Raising a lower bound with batches of operators: two C–H σ bonds and one lone pair of diazirine with its C–H5 bond stretched to 1.95 Å

Diazirine (CH₂N₂, SMILES C1N=N1, with its heavy atoms numbered from the left), with its C–H5 bond stretched from 1.08 to 1.95 Å. Bond lengths in Å: C–H4 1.08. We keep 6 electrons in 5 localized RHF/6-31G orbitals, and freeze the other 16. Filled in the mean field: 1 = σ(C–H4), 2 = sp(N3), 3 = σ(C–H5). Empty: 4 = σ*(C–H5), 5 = σ*(C–H4).

Let a_p and b_p remove an up and a down electron from orbital p, and E_pq = a_p†a_q + b_p†b_q. Then H = Σ h_pq E_pq + ½ Σ (pq|rs) (E_pq E_rs − δ_qr E_ps) is defined by these rounded integrals, with h_pq = h_qp and (pq|rs) = (qp|rs) = (rs|pq). Any others are set to zero. That can drop small repulsion integrals. With that and the rounding, this H is only a model of the active space. Energies are in millihartree.
h11 = −2653, h22 = −2411, h33 = −2051, h44 = −1847, h55 = −1680, h12 = 11, h13 = −58, h14 = −8, h15 = −206, h23 = 3, h24 = 2, h25 = −1, h34 = −332, h35 = −15, h45 = −16
(11|11) = 703, (11|22) = 242, (11|33) = 344, (11|44) = 362, (11|55) = 644, (22|22) = 782, (22|33) = 215, (22|44) = 235, (22|55) = 240, (33|33) = 486, (33|44) = 482, (33|55) = 332, (44|44) = 509, (44|55) = 350, (55|55) = 644
(13|13) = 20, (14|14) = 23, (15|15) = 153, (24|24) = 4, (34|34) = 165, (35|35) = 18, (45|45) = 19
(11|12) = −8, (11|13) = −17, (11|14) = −21, (11|15) = 25, (11|24) = 3, (11|25) = −2, (11|34) = 123, (11|35) = 35, (11|45) = −2, (22|12) = 2, (22|13) = −4, (22|14) = −7, (22|15) = 29, (22|24) = −4, (22|25) = 2, (22|34) = 48, (22|35) = −9, (22|45) = −22, (33|12) = −2, (33|13) = 29, (33|14) = 27, (33|15) = 63, (33|23) = −3, (33|34) = 10, (33|35) = −14, (33|45) = 2, (44|12) = −2, (44|13) = 23, (44|14) = 22, (44|15) = 77, (44|23) = −3, (44|34) = 5, (44|35) = −16, (44|45) = −3, (55|12) = −7, (55|13) = −20, (55|14) = −21, (55|15) = −14, (55|24) = 2, (55|34) = 118, (55|35) = 33, (55|45) = −5
(13|14) = 20, (13|15) = 23, (13|34) = 10, (13|35) = 3, (13|45) = 9, (14|15) = 11, (14|34) = 4, (14|35) = 6, (14|45) = 13, (15|25) = −2, (15|34) = 42, (15|35) = −20, (15|45) = −16, (24|34) = −2, (34|35) = 6, (34|45) = −16, (35|45) = 14

E₀ is the lowest energy of this finite-basis H for N↑ = 3 up and N↓ = 3 down electrons. Write u_p = a_p†a_p and d_p = b_p†b_p for the occupations. ⟨H⟩ is linear in the moments, the expectation values of normal-ordered products, which make up the reduced density matrices (RDMs). As H is real, we can take the state to be real, so that a product and its adjoint have the same moment. We also average every state over exchanging up and down, so that ⟨d1⟩ = ⟨u1⟩ and so on. Minimizing ⟨H⟩ over all values of the moments that meet a chosen set of necessary conditions is a semidefinite program, and gives a lower bound (the variational 2-RDM method, or bootstrap).

The N-representability conditions that we impose are:
- Sum rules: ⟨(N↑ − 3)X⟩ = ⟨(N↓ − 3)X⟩ = 0, where X is 1, a_p†a_q or b_p†b_q.
- Box bounds: a product of occupations has a moment between 0 and 1, and any other moment is within ±0.5.
- ⟨A†A⟩ ≥ 0 for each single operator A that is a product of one or two creators or annihilators.
- The square O†O has ⟨O†O⟩ ≥ 0 for every real combination O of the operators in a chosen basis, so that their moment matrix ⟨A†B⟩ is positive semidefinite. It has a block for each way of changing N↑ and N↓, up to exchanging them: a†a (with b†b and 1), a†b, aa, ba, a†a†, a†b†, a and a†. Complete blocks give the P (pair), Q (hole pair) and G (particle–hole) conditions.

This H is small enough to diagonalize, so we do that first. To make a trial state, we take the main kets of the exact lowest state, and optimize and round their amplitudes. This trial state, which we don't normalize, gives an upper bound. In its kets, pq creates the singlet pair a_p†b_q† + a_q†b_p†, and pp creates a_p†b_p†.
ψ = 200|11 22 33⟩ − 54|11 22 44⟩ − 17|22 33 55⟩ − 5|11 22 45⟩ + 5|22 44 55⟩ − 4|15 22 34⟩ − 3|13 22 55⟩ − 2|11 22 55⟩ − 2|22 33 44⟩ − 2|22 33 45⟩ − |14 22 35⟩
Its energy is U ≈ −9156.215, and its correlation energy, counted from its first ket, is 61. The orbitals hold 1.98, 2.00, 1.86, 0.14 and 0.02 electrons. By the gap we mean U minus the lower bound, and by a gain or loss a rise or fall of the lower bound. We also solve with complete blocks beforehand, and use that bound and E₀ to judge our progress and decide when to stop.

We start from the 82 operators that come nearest to annihilating ψ, and add 12 by a quick search that, after each solve, takes the candidate with the highest estimated gain per operator. That gives this basis:
Block a†a: all but the constant, u1, u2, a3†a2, u3, a4†a1, a4†a2, a4†a3, u4, a5†a2, a5†a3, a5†a4, d1, d2, b3†b1, b3†b2, d3, b4†b1, b4†b2, d4, b5†b2 and b5†b4
Block a†b: all but a3†b1, a3†b2, a3†b4, a4†b1, a4†b2, a4†b3, a5†b1, a5†b2 and a5†b3
Block aa: a5a1, a5a2, a4a3, a5a3, a5a4
Block ba: b1a1, b5a1, b5a2, b4a3, b5a3, b3a4, b5a4, b1a5, b2a5, b3a5, b4a5, b5a5
Block a†a†: all but a3†a5† and a4†a5†
Block a†b†: all but a3†b5†, a4†b5†, a5†b3† and a5†b4†
Block a: a5
Block a†: a1†, a2†
The bound is then −9172.26.

For a large molecule, one solve for each operator is too slow, so here we add batches of up to 6. A candidate is an operator or small group that would give its block a negative eigenvalue at the minimizer, and its square is that of the lowest eigenvector. In each round we shortlist up to 80 candidates, by cheap estimates that use ψ. Choices are made before rounding, and ties or very near ties are broken arbitrarily. Gains, losses and computed bounds follow from the rounded gaps, so a very small gain or loss shows as zero. Moments, matrix entries, weights and other diagnostics are each rounded from unrounded values, so they can disagree in the last digits, or show as zero when small. Numbers are computed in floating point unless they are called proved. Proved bounds are rounded outwards, and the windows between them come from the printed numbers, as do percentages. By the minimizer we mean the optimal moments, taken near their analytic centre if they aren't unique.

If a square averages to −v at the minimizer, forcing it up to zero should raise the bound by about kv²/2, where k is its stiffness. A new operator often gains more than that, since it allows other squares too. One extra solve gives the stiffness of every square: 1/k = gᵀ(∇²Φ)⁻¹g, where g is the gradient of that average with respect to the independent moments, and Φ = −μ Σ log det is the interior-point solver's barrier, summed over the blocks and scalar inequalities, at the central path's point with μ = gap/200.

Candidates can overlap, if they push the minimizer the same way. With C_ij = g_iᵀ(∇²Φ)⁻¹g_j, the overlap of two is C_ij/√(C_ii C_jj), and a batch's joint estimate is the maximum of w·v − wᵀCw/2 over weights w ≥ 0. We fill batches in several ways: by violation per operator, by estimate per operator, by whatever adds most to the joint estimate per operator, and by estimate within each of the two most promising blocks, if that gives a full batch that is new. We then solve again for each batch and keep the best. The gains of single candidates and pairs are shown only for comparison, and the pairs are mostly those with the lowest and highest overlaps.

The dual solution is a certificate: it writes ⟨H⟩ as the bound plus nonnegative terms, such as weighted squares. A term's slack is its value in ψ, so the slacks add up to the gap and show where the bound, or ψ, falls short. In a tight certificate, an operator's square can therefore have a large weight only if the operator nearly annihilates ψ. A certificate's split into squares isn't unique, so squares that we quote in different places can come from different splits.

Round 1. The gap is 16.04.
Terms with most slack, taking at most one from each block: the square of a3†a4 + 0.4 a1†a4 − 0.32 a4†a5 − 0.3 b3†b5 + … with weight 253 has 4.2; the square of a1†b1† + 0.99 a3†b3† − 0.43 a1†b3† − 0.43 a3†b1† + … with weight 130 has 2.2.
The off-diagonal moments that lower the minimizer's energy most, relative to ψ, are ⟨a1†b1†b5a5⟩ = −0.112 (−0.085 in ψ; coefficient 306 in ⟨H⟩, counting every term with this moment), ⟨a3†a4⟩ = 0.005 (0.000 in ψ; coefficient −1328 in ⟨H⟩), ⟨a1†b3†b4a5⟩ = −0.06 (−0.02 in ψ; coefficient 168 in ⟨H⟩) and ⟨a3†b4†b3a4⟩ = −0.012 (0.001 in ψ; coefficient 330 in ⟨H⟩).
The candidates in any of the batches:
add | lowest eigenvector of the enlarged matrix | eigenvalue −v | eigenvector's square in ψ | k | kv²/2 | gain
a4†a1 | 0.6 b3†b5 + 0.6 b1†b5 − 0.3 a3†a5 + 0.08 a4†a1 + … | −0.0047 | 0.0081 | 29000 | 0.32 | 0.70
a4†a3 | 0.6 a3†a4 + 0.5 b3†b4 + 0.4 b1†b5 + 0.2 a4†a3 + … | −0.011 | 0.0060 | 34000 | 2.1 | 2.14
u4 | 0.7 a4†a5 + 0.5 b4†b5 − 0.3 u4 + 0.3 a3†a4 + … | −0.0079 | 0.013 | 15000 | 0.47 | 0.74
a5†a4 | 0.5 b1†b3 + 0.4 a1†a3 + 0.4 a5†a4 − 0.4 b1†b5 + … | −0.012 | 0.011 | 17000 | 1.2 | 2.17
d4 | 0.5 b4†b5 + 0.5 a4†a5 + 0.4 a3†a4 − 0.4 d4 + … | −0.012 | 0.014 | 15000 | 1.1 | 1.30
b5†b4 | 0.4 a1†a5 − 0.4 b1†b3 − 0.4 b5†b4 − 0.4 a1†a3 + … | −0.013 | 0.011 | 16000 | 1.4 | 2.56
a5†b1 | 0.7 a1†b5 + 0.4 a1†b4 − 0.4 a5†b5 − 0.1 a5†b1 + … | −0.0057 | 0.0031 | 60000 | 1.0 | 1.06
a4a1 | 0.8 a5a1 − 0.5 a5a3 − 0.3 a4a1 + 0.2 a4a3 + … | −0.010 | 0.0035 | 43000 | 2.2 | 3.82
b3a1 | 0.8 b5a5 − 0.3 b4a5 + 0.3 b5a1 − 0.07 b3a1 + … | −0.0032 | 0.0035 | 54000 | 0.28 | 0.70
b4a1 | 0.7 b5a1 − 0.4 b5a3 + 0.4 b5a5 − 0.4 b4a1 + … | −0.014 | 0.0065 | 24000 | 2.4 | 3.58
b1a3 | 0.8 b5a5 − 0.3 b5a4 + 0.3 b1a5 − 0.07 b1a3 + … | −0.0032 | 0.0035 | 54000 | 0.28 | 0.70
b3a3, b4a4 | 0.7 b4a4 − 0.4 b4a3 − 0.4 b3a4 + 0.3 b5a5 + … | −0.029 | 0.0022 | 7900 | 3.3 | 5.70
b1a4 | 0.7 b1a5 − 0.4 b3a5 + 0.4 b5a5 − 0.4 b1a4 + … | −0.014 | 0.0065 | 24000 | 2.4 | 3.58
a3†a5† | 0.8 a3†a4† + 0.5 a1†a4† + 0.3 a3†a5† + 0.2 a1†a5† + … | −0.010 | 0.0035 | 46000 | 2.3 | 3.84
a4†b5† | 0.7 a3†b3† + 0.4 a3†b1† + 0.4 a1†b3† + 0.1 a4†b5† + … | −0.012 | 0.0085 | 27000 | 1.9 | 2.32
Some pairs of them:
one | other | overlap | gain from both
a4†a1 | u4 | −0.21 | 1.82
b5†b4 | a4a1 | 0.23 | 5.22
b3a1 | b1a3 | 1.00 | 1.24
b4a1 | b1a4 | 1.00 | 3.61
The batches:
filled by | candidates | sum of estimates | joint estimate | gain
most violated | b3a3, b4a4; b4a1; b1a4; b5†b4; a4†b5† | 11.4 | 5.9 | 9.61
highest estimates | b4a1; b1a4; a3†a5†; a4a1; a4†a3; a4†b5† | 13.3 | 5.7 | 7.85
best joint estimate | b4a1; a4†a3; a3†a5†; a5†b1; b3a3, b4a4 | 11.1 | 7.3 | 10.83
block ba only | b4a1; b1a4; b3a3, b4a4; b3a1; b1a3 | 8.66 | 5.1 | 9.65
block a†a only | a4†a3; b5†b4; a5†a4; d4; u4; a4†a1 | 6.59 | 4.3 | 6.09
We keep a4†a3, a5†b1, b4a1, b3a3, b4a4 and a3†a5†. To see why b3†b4 and a4†a3 go together, note that b3†b4|11 22 44⟩ = a4†a3|11 22 33⟩. These kets have amplitudes −54 and 200 in ψ, so they cancel in b3†b4 + 0.27 a4†a3. Its square averages to 0.0012 in ψ, against 0.069 for b3†b4 alone. The new certificate has a4†a3 in the square of b1†b5 + 0.63 b3†b4 + 0.62 a3†a4 + 0.21 a4†a3 + …, with weight 268, and its cross terms with a4†a3 supply 72 of the coefficient 330 of ⟨a3†b3†b4a4⟩ in ⟨H⟩.

Round 2. The gap is 5.21.
Slack in each block or other part of the certificate, leaving out any that rounds to zero: a†a 1.9, a†b 0.3, ba 1.2, a†a† 0.3, a†b† 1.5.
Terms with most slack: the square of b1†b5 − 0.46 a1†a4 + 0.44 a1†a5 + 0.27 a4†a5 + … with weight 419 has 1.3; the square of a1†b1† − 0.93 a1†b5† − 0.93 a5†b1† − 0.58 a1†b4† + … with weight 78 has 0.9; the square of b5a1 + 0.55 b5a5 − 0.4 b1a5 − 0.33 b4a5 + … with weight 333 has 0.6.
Off the diagonal, the energy is lowered most by ⟨d4a1†a5⟩ = −0.014 (0.000 in ψ; coefficient 308 in ⟨H⟩), ⟨d1a3†a4⟩ = −0.008 (0.000 in ψ; coefficient 492 in ⟨H⟩) and ⟨a1†b3†b4a5⟩ = −0.038 (−0.019 in ψ; coefficient 168 in ⟨H⟩).
The candidates in any of the batches:
add | eigenvector | −v | in ψ | k | kv²/2 | gain
1 | 0.7 a1†a4 + 0.4 b1†b5 + 0.3 b1†b4 + 0.05 + … | −0.0019 | 0.0052 | 52000 | 0.09 | 0.20
a4†a1 | 0.7 b1†b5 + 0.5 b3†b5 + 0.4 b1†b4 + 0.06 a4†a1 + … | −0.0019 | 0.0031 | 63000 | 0.11 | 0.25
u4 | 0.8 b1†b5 + 0.5 a1†a5 + 0.2 u4 − 0.1 d5 + … | −0.0043 | 0.0045 | 16000 | 0.15 | 0.30
d1 | 0.7 a1†a4 + 0.3 b1†b5 + 0.3 b1†b4 + 0.05 d1 + … | −0.0020 | 0.0053 | 51000 | 0.10 | 0.20
b4†b1 | 0.7 a3†a5 + 0.5 a1†a4 + 0.4 a1†a5 + 0.07 b4†b1 + … | −0.0029 | 0.0058 | 33000 | 0.14 | 0.28
d4 | 0.8 a1†a5 + 0.5 b1†b5 + 0.2 d4 − 0.1 a3†a5 + … | −0.0044 | 0.0045 | 16000 | 0.15 | 0.29
a3†b1 | 0.5 a3†b5 + 0.4 a1†b3 − 0.4 a1†b5 + 0.2 a3†b1 + … | −0.0013 | 0.0033 | 68000 | 0.06 | 0.11
a3†b4 | 0.7 a1†b5 + 0.4 a1†b4 − 0.3 a1†b3 + 0.1 a3†b4 + … | −0.00063 | 0.0022 | 44000 | 0.01 | 0.03
a3†b4, a4†b3 | 0.7 a1†b5 + 0.7 a3†b4 − 0.2 a4†b3 − 0.1 a5†b1 + … | −0.020 | 0.0036 | 350 | 0.07 | 0.38
a4†b1 | 0.6 a4†b4 − 0.5 a1†b5 − 0.5 a1†b1 + 0.06 a4†b1 + … | −0.0024 | 0.0029 | 38000 | 0.11 | 0.24
a4†b2 | 0.8 a2†b4 − 0.3 a4†b4 − 0.3 a2†b3 − 0.005 a4†b2 + … | −0.000012 | 0.00030 | 150000 | <0.01 | 0.00
a4†b3 | 0.9 a1†b5 + 0.2 a1†b3 − 0.2 a4†b4 − 0.07 a4†b3 + … | −0.0033 | 0.0048 | 26000 | 0.14 | 0.21
a5†b3 | 0.6 a1†b4 − 0.4 a4†b5 − 0.4 a1†b5 − 0.05 a5†b3 + … | −0.0014 | 0.0053 | 41000 | 0.04 | 0.07
b3a1 | 0.6 b3a4 + 0.5 b4a5 + 0.5 b5a4 + 0.08 b3a1 + … | −0.0036 | 0.0064 | 26000 | 0.17 | 0.27
b1a3 | 0.7 b4a5 + 0.5 b4a3 − 0.3 b5a5 + 0.08 b1a3 + … | −0.0042 | 0.0071 | 24000 | 0.21 | 0.60
a4†a5† | 0.9 a1†a5† − 0.4 a3†a4† + 0.2 a2†a5† − 0.04 a4†a5† + … | −0.0011 | 0.0013 | 160000 | 0.10 | 0.24
a4†b5†, a5†b4† | 0.5 a1†b3† + 0.5 a3†b1† + 0.5 a1†b1† + 0.3 a3†b3† + … | −0.0063 | 0.0066 | 9000 | 0.18 | 0.72
Some pairs of them:
one | other | overlap | gain from both
1 | d1 | 1.00 | 0.53
a4†a1 | a4†a5† | −0.20 | 0.57
u4 | d4 | 1.00 | 0.35
a3†b1 | a4†a5† | −0.08 | 0.37
The batches:
filled by | candidates | sum of estimates | joint estimate | gain
most violated | a3†b4, a4†b3; d4; u4; b1a3; b3a1 | 0.75 | 0.38 | 1.35
highest estimates | b1a3; b3a1; d4; u4; a4†b3; b4†b1 | 0.96 | 0.39 | 1.57
best joint estimate | b1a3; d4; a4†a1; a4†a5†; a4†b5†, a5†b4† | 0.75 | 0.76 | 1.89
block a†a only | d4; u4; b4†b1; a4†a1; d1; 1 | 0.74 | 0.40 | 1.68
block a†b only | a4†b3; a4†b1; a3†b1; a5†b3; a3†b4; a4†b2 | 0.36 | 0.29 | 0.80
We keep a4†a1, d4, b1a3, a4†a5†, a4†b5† and a5†b4†.

Round 3. The gap is 3.32.
The candidates in any of the batches:
add | eigenvector | −v | in ψ | k | kv²/2 | gain
1 | 0.5 b1†b5 + 0.5 a3†a4 + 0.3 a1†a5 + 0.03 + … | −0.00063 | 0.0014 | 190000 | 0.04 | 0.08
u3, d1 | 0.5 u5 − 0.5 d4 − 0.5 u3 + 0.5 d1 + … | −0.0041 | 0.0013 | 22000 | 0.18 | 0.33
u4 | 0.5 u4 − 0.5 d4 − 0.5 d5 + 0.5 u5 + … | −0.0032 | 0.00073 | 29000 | 0.15 | 0.16
b3†b1 | 0.6 a4†a5 + 0.6 b4†b5 + 0.2 b3†b1 + 0.2 a3†a1 + … | −0.0027 | 0.0094 | 18000 | 0.07 | 0.12
d3 | 0.5 b1†b5 + 0.5 a3†a4 + 0.3 a1†a5 + 0.03 d3 + … | −0.00063 | 0.0014 | 190000 | 0.04 | 0.08
a3†b1 | 0.6 a1†b5 − 0.5 a1†b3 − 0.4 a4†b4 − 0.08 a3†b1 + … | −0.00017 | 0.0020 | 170000 | <0.01 | 0.00
a3†b4 | 0.6 a4†b4 − 0.5 a1†b1 − 0.4 a3†b3 + 0.08 a3†b4 + … | −0.00026 | 0.0013 | 4200 | <0.01 | 0.01
a3†b4, a4†b3 | 0.7 a1†b5 + 0.7 a3†b4 − 0.2 a4†b3 − 0.09 a5†b1 + … | −0.0077 | 0.0022 | 1800 | 0.05 | 0.10
a4†b1 | 0.7 a4†b4 − 0.6 a1†b1 − 0.3 a2†b1 + 0.019 a4†b1 + … | −0.00023 | 0.0011 | 210000 | 0.01 | 0.01
a4†b2 | 0.7 a2†b4 − 0.4 a4†b4 + 0.3 a1†b5 − 0.006 a4†b2 + … | −0.000013 | 0.00064 | 310000 | <0.01 | 0.00
a4†b3 | 0.9 a1†b5 − 0.3 a4†b4 + 0.3 a3†b3 − 0.05 a4†b3 + … | −0.0017 | 0.0031 | 49000 | 0.07 | 0.08
a5†b3 | 0.6 a1†b5 + 0.4 a4†b5 − 0.4 a4†b4 + 0.013 a5†b3 + … | −0.000086 | 0.0015 | 260000 | <0.01 | 0.00
b3a1 | 0.5 b5a4 + 0.5 b4a5 − 0.4 b5a5 + 0.06 b3a1 + … | −0.0014 | 0.0050 | 47000 | 0.05 | 0.13
b4a2 | 0.7 b4a4 − 0.6 b4a3 + 0.2 b3a3 + 0.007 b4a2 + … | −0.0000030 | 0.00069 | 270000 | <0.01 | 0.00
Some pairs of them:
one | other | overlap | gain from both
1 | d3 | 1.00 | 0.32
u3, d1 | u4 | 0.93 | 0.49
u3, d1 | b4a2 | 0.04 | 0.33
a3†b4, a4†b3 | b4a2 | −0.41 | 0.10
The batches:
filled by | candidates | sum of estimates | joint estimate | gain
most violated | a3†b4, a4†b3; u4; b3†b1; u3, d1 | 0.45 | 0.39 | 0.79
highest estimates | u4; u3, d1; a4†b3; b3†b1; b3a1 | 0.52 | 0.35 | 0.81
best joint estimate | u4; b3a1; b3†b1; a3†b4, a4†b3; b4a2 | 0.32 | 0.42 | 0.59
block a†a only | u4; u3, d1; b3†b1; d3; 1 | 0.48 | 0.26 | 0.57
block a†b only | a4†b3; a4†b1; a3†b1; a5†b3; a3†b4; a4†b2 | 0.08 | 0.07 | 0.15
We keep u3, u4, d1, b3†b1, a4†b3 and b3a1. Note that u3|11 22 33⟩ = d1|11 22 33⟩. So this ket of ψ is annihilated by u3 − d1. Its square averages to 0.076 in ψ, against 0.93 for u3 alone. The new certificate has d1 in the square of a3†a4 + 0.73 d5 − 0.67 a1†a5 + 0.65 d1 − 0.65 u3 + …, with weight 167.

Round 4. The gap is 2.512.
Terms with most slack: the square of a1†a5 + 0.82 b1†b5 − 0.54 a3†a4 − 0.52 d5 + … with weight 240 has 0.5; the square of a1†b1† + 0.34 a2†b2† − 0.26 a1†b3† − 0.26 a3†b1† + … with weight 240 has 0.29.
The candidates in any of the batches:
add | eigenvector | −v | in ψ | k | kv²/2 | gain
1 | 0.5 d1 + 0.4 a3†a4 + 0.3 u5 − 0.4 + … | −0.000054 | 0.00054 | 770000 | 0.001 | 0.012
u2 | 0.5 d1 + 0.5 a3†a4 − 0.3 u2 − 0.3 b1†b5 + … | −0.000048 | 0.00059 | 940000 | 0.001 | 0.013
a3†a2 | 0.7 b2†b3 − 0.4 a3†a4 − 0.3 a1†a5 − 0.016 a3†a2 + … | −0.000015 | 0.00038 | 21000 | <0.001 | 0.004
a5†a3 | 0.5 b3†b4 + 0.5 a3†a4 − 0.4 b1†b5 + 0.022 a5†a3 + … | −0.00013 | 0.00070 | 2000000 | 0.017 | 0.029
a5†a4 | 0.5 b4†b5 − 0.5 a1†a3 − 0.3 b1†b3 − 0.2 a5†a4 + … | −0.0020 | 0.0055 | 3400 | 0.007 | 0.426
a5†a4, b5†b4 | 0.5 b1†b3 + 0.5 a1†a3 − 0.4 a4†a5 − 0.4 b4†b5 + … | −0.0033 | 0.0058 | 34000 | 0.19 | 0.578
d3 | 0.5 a3†a4 − 0.4 d4 − 0.3 b1†b5 − 0.3 d3 + … | −0.000057 | 0.00075 | 800000 | 0.001 | 0.010
b5†b2 | 0.5 a1†a5 + 0.4 a3†a4 + 0.3 b2†b1 − 0.002 b5†b2 + … | −0.0000029 | 0.00063 | 210000 | <0.001 | 0.001
b5†b4 | 0.5 a4†a5 − 0.5 b1†b3 − 0.3 a1†a3 − 0.2 b5†b4 + … | −0.0020 | 0.0054 | 2200 | 0.004 | 0.360
a3†b1 | 0.9 a1†b5 − 0.3 a2†b1 − 0.2 a1†b3 − 0.07 a3†b1 + … | −0.00020 | 0.0012 | 670000 | 0.013 | 0.039
a3†b2 | 0.7 a2†b3 + 0.5 a4†b4 + 0.3 a2†b2 + 0.015 a3†b2 + … | −0.000014 | 0.00035 | 590000 | <0.001 | 0.002
a3†b4 | 0.7 a1†b5 + 0.7 a3†b4 − 0.2 a4†b3 − 0.09 a1†b1 + … | −0.0060 | 0.00072 | 400 | 0.007 | 0.088
a4†b1 | 0.9 a1†b5 − 0.4 a4†b4 + 0.2 a1†b4 − 0.03 a4†b1 + … | −0.00040 | 0.00093 | 460000 | 0.037 | 0.061
a4†b2 | 0.6 a2†b4 − 0.5 a4†b4 − 0.4 a2†b3 − 0.006 a4†b2 + … | −0.000017 | 0.00033 | 410000 | <0.001 | 0.002
a5†b3 | 0.8 a1†b5 − 0.5 a3†b3 + 0.3 a5†b5 + 0.016 a5†b3 + … | −0.00015 | 0.00066 | 400000 | 0.005 | 0.013
a3†b5† | 0.7 a1†b1† + 0.6 a3†b4† − 0.3 a3†b3† + 0.1 a3†b5† + … | −0.00050 | 0.00046 | 70000 | 0.009 | 0.082
a5†b3† | 0.7 a1†b1† + 0.6 a4†b3† − 0.3 a3†b3† + 0.1 a5†b3† + … | −0.00050 | 0.00046 | 70000 | 0.009 | 0.082
Some pairs of them:
one | other | overlap | gain from both
a5†a4 | b5†b4 | 1.00 | 0.578
b5†b4 | a3†b4 | −0.95 | 0.507
a4†b2 | a3†b5† | 0.04 | 0.085
a3†b5† | a5†b3† | 1.00 | 0.083
The batches:
filled by | candidates | sum of estimates | joint estimate | gain
most violated | a3†b4; b5†b4; a5†a4; a3†b5†; a5†b3†; a4†b1 | 0.073 | 0.34 | 0.944
highest estimates | a5†a4, b5†b4; a4†b1; a5†a3; a3†b1; a3†b5† | 0.266 | 0.28 | 0.766
best joint estimate | a5†a4, b5†b4; a4†b1; a3†b4; a3†a2; b5†b2 | 0.234 | 0.40 | 0.903
block a†a only | a5†a4, b5†b4; a5†a3; d3; 1; u2 | 0.210 | 0.21 | 0.658
block a†b only | a4†b1; a3†b1; a3†b4; a5†b3; a4†b2; a3†b2 | 0.062 | 0.047 | 0.149
We keep a5†a4, b5†b4, a3†b4, a4†b1, a3†b5† and a5†b3†.

With 24 operators added, the bound is −9157.783 and the gap is 1.568. We stop here, because little is left to gain in this way.

To judge what completing one block would gain, we can add up kv²/2 over the negative eigenvectors that it would have at the last minimizer:
block | lowest eigenvalue | Σ kv²/2 | gain
a†a | −0.00057 | 0.095 | 0.169
a†b | −0.00049 | 0.029 | 0.089
aa | 0 | 0 | 0.000
ba | −0.000054 | 0.001 | 0.007
Completing every block, which gives all of P, Q and G, would leave a gap of 1.342. Adding the T1 and T2 conditions as well, ⟨O†O + OO†⟩ ≥ 0 for every cubic O, would leave 0.454.

Call an orbital full if it holds over 1.5 electrons in ψ, empty if under 0.5, and otherwise half-full. This is what the bound loses when a whole class of operators is taken out of the basis, leaving aside the constant and any linear operators:
takes electrons from | puts them into | operators | loss
full | full | 19 | 1.51
empty | full | 18 | 34.7
full | empty | 9 | 34.5
empty | empty | 12 | 1.58
empty, full | – | 13 | 0.587
empty, empty | – | 5 | 1.255
full, full | – | 4 | 1.153
– | full, full | 12 | 5.64
– | empty, full | 18 | 1.212
– | empty, empty | 5 | 5.34

The sum-of-squares certificate for the conditions that we chose, rounded to rational numbers and verified in exact arithmetic, proves E₀ ≥ −9157.784. These are some of its main squares:
weight | operator | slack
711 | a1†a5 + 0.47 b1†b5 + 0.26 b2†b1 − 0.24 a3†a5 + … | 0.34
342 | a3†a4 + 0.41 d5 + 0.4 b2†b3 + 0.38 d1 + … | 0.24
260 | a1†b1† − 0.25 a2†b5† − 0.25 a5†b2† + 0.13 a3†b3† + … | 0.05
221 | b1†b5 + 0.43 a2†a1 + 0.39 b1†b4 + 0.36 u4 + … | 0.10
165 | d1 − u3 + 0.84 d5 − 0.82 u4 + … | 0.32
77 | b4a4 + 0.27 b3a3 + 0.2 b5a1 + 0.14 b1a5 + … | 0.03
Since a1†a5 puts an electron into the nearly full σ(C–H4), it nearly annihilates ψ, and its square averages to only 0.0081 there.
Since b2†b3 puts an electron into the nearly full sp(N3), it nearly annihilates ψ, and its square averages to about 0 there.
Note that b4a4|11 22 44⟩ = b3a3|11 22 33⟩. These kets have amplitudes −54 and 200 in ψ, so they cancel in b4a4 + 0.27 b3a3. Its square averages to 0.00012 in ψ, against 0.068 for b4a4 alone.

With the trial state, we have proved −9157.784 ≤ E₀ ≤ −9156.215, a window of 1.569, or 2.6% of ψ's correlation energy. Our earlier diagonalization gave E₀ ≈ −9156.669, so the lower bound is off by 1.115 and the upper by 0.454.